A strict-correlation bound on the ground state of three electrons hopping on 11 sites of a triangular lattice

A finite lattice model has three spin-polarized electrons, at most one per site. Along two unit vectors at 60°, the sites are A (3,0), B (2,1), C (3,1), D (0,2), E (1,2), F (2,2), G (3,2), H (1,3), J (2,3), K (3,3), L (2,4):

      A
     B C
  D E F G
     H J K
        L

The softened Coulomb pair energy 120/√(r² + 1) is rounded to w = 85, 60, 54, 42, 38, 33, 32 at squared distances r² = 1, 3, 4, 7, 9, 12, 13. With n_i counting the particles on site i, the Hamiltonian is Ĥ = T + W, where W is the total repulsion and T hops with amplitude −t = −15 along the bonds AB, AC, BC, BE, BF, CF, CG, DE, EF, EH, FG, FH, FJ, GJ, GK, HJ, JK, JL, KL. E₀ is its lowest eigenvalue.

Bounds are rounded outwards (lower ones down, upper ones up). Gaps come from the printed numbers.

The pair energies are
   B  C  D  E  F  G  H  J  K  L
A 85 85 42 54 60 54 42 42 38 32
B    85 60 85 85 60 60 54 42 38
C       42 60 85 85 54 60 54 42
D          85 54 38 60 42 32 33
E             85 54 85 60 42 42
F                85 85 85 60 54
G                   60 85 85 60
H                      85 54 60
J                         85 85
K                            85

Upper bounds. Without hopping, the best configuration (list of occupied sites) is ADL, with repulsion 42 + 32 + 33 = 107, so E₀ ≤ 107. A trial vector from diagonalizing 165 states gives E₀ ≤ 40.63, with ⟨n⟩ = A 0.42, B 0.19, C 0.28, D 0.67, E 0.24, F 0.12, G 0.10, H 0.07, J 0.21, K 0.34, L 0.36. Gaps are relative to the 66.37 that hopping gains.

Lower bounds. For any potential u, Ĥ = (T + Σ u_i n_i) + (W − Σ u_i n_i). The first part describes free fermions, and is at least the sum of its lowest filled levels, which are rounded down here. The second is classical, and is at least its minimum over the 165 configurations.
1. Take u = 0. The filled levels sum to −60.03 − 34.25 − 22.81 = −117.09. The classical minimum is 107, at ADL. So E₀ ≥ −10.09 (gap 76%).
2. Take the mean field of the trial occupations, Σ_{j≠i} w_ij ⟨n_j⟩, rounded and shifted: u = (23, 73, 56, 0, 69, 87, 72, 72, 64, 32, 21). The filled levels sum to −4.80 − 1.75 + 8.19 = 1.64. The classical minimum is 180 − 217 = −37, at BGH. So E₀ ≥ −35.36 (gap 114%).
3. Maximize over u, which is Kohn–Sham theory with the strictly correlated functional, and round: u = (6, 33, 22, 0, 27, 45, 30, 22, 25, 6, 0). The filled levels sum to −34.81 − 19.42 − 8.06 = −62.29. The classical minimum is 126 − 31 = 95, at ADJ (tied with 11 others). So E₀ ≥ 32.71 (gap 12%).

Before u is rounded, mixtures of the free ground states and of the classical minima share one density, A 0.39, B 0.19, C 0.28, D 0.55, E 0.27, F 0.15, G 0.12, H 0.13, J 0.22, K 0.34, L 0.35 (uncertified; rounding makes them total 2.99). The determinant of the filled levels is itself a trial state, with energy at most 43.3. The gap of 7.92 has two sources: the trial vector lies 1.74 above step 3's sum of levels and 6.18 above its classical minimum. Eight of the vector's likeliest configurations are
configuration | repulsion W | Σu | W − Σu above its minimum | probability
ADK | 42 + 38 + 32 = 112 | 12 | 5 | 0.077
ADL | 42 + 32 + 33 = 107 | 6 | 6 | 0.073
CDL | 42 + 42 + 33 = 117 | 22 | 0 | 0.072
CDK | 42 + 54 + 32 = 128 | 28 | 5 | 0.062
ADJ | 42 + 42 + 42 = 126 | 31 | 0 | 0.058
BDK | 60 + 42 + 32 = 134 | 39 | 0 | 0.046
BDL | 60 + 38 + 33 = 131 | 33 | 3 | 0.044
CDJ | 42 + 60 + 42 = 144 | 47 | 2 | 0.041

Changing the hopping, with u optimized anew and each gap relative to that hopping's gain:
t | E₀ ≥, with u = 0 | E₀ ≥, best u | E₀ ≤ | gap
2 | 91.3 | 105.083 | 105.144 | 3.3%
5 | 67.9 | 95.22 | 96.37 | 11%
15 | −10.1 | 32.71 | 40.63 | 12%
50 | −283.3 | −231.18 | −217.75 | 4.1%
200 | −1454.1 | −1398.32 | −1383.24 | 1.0%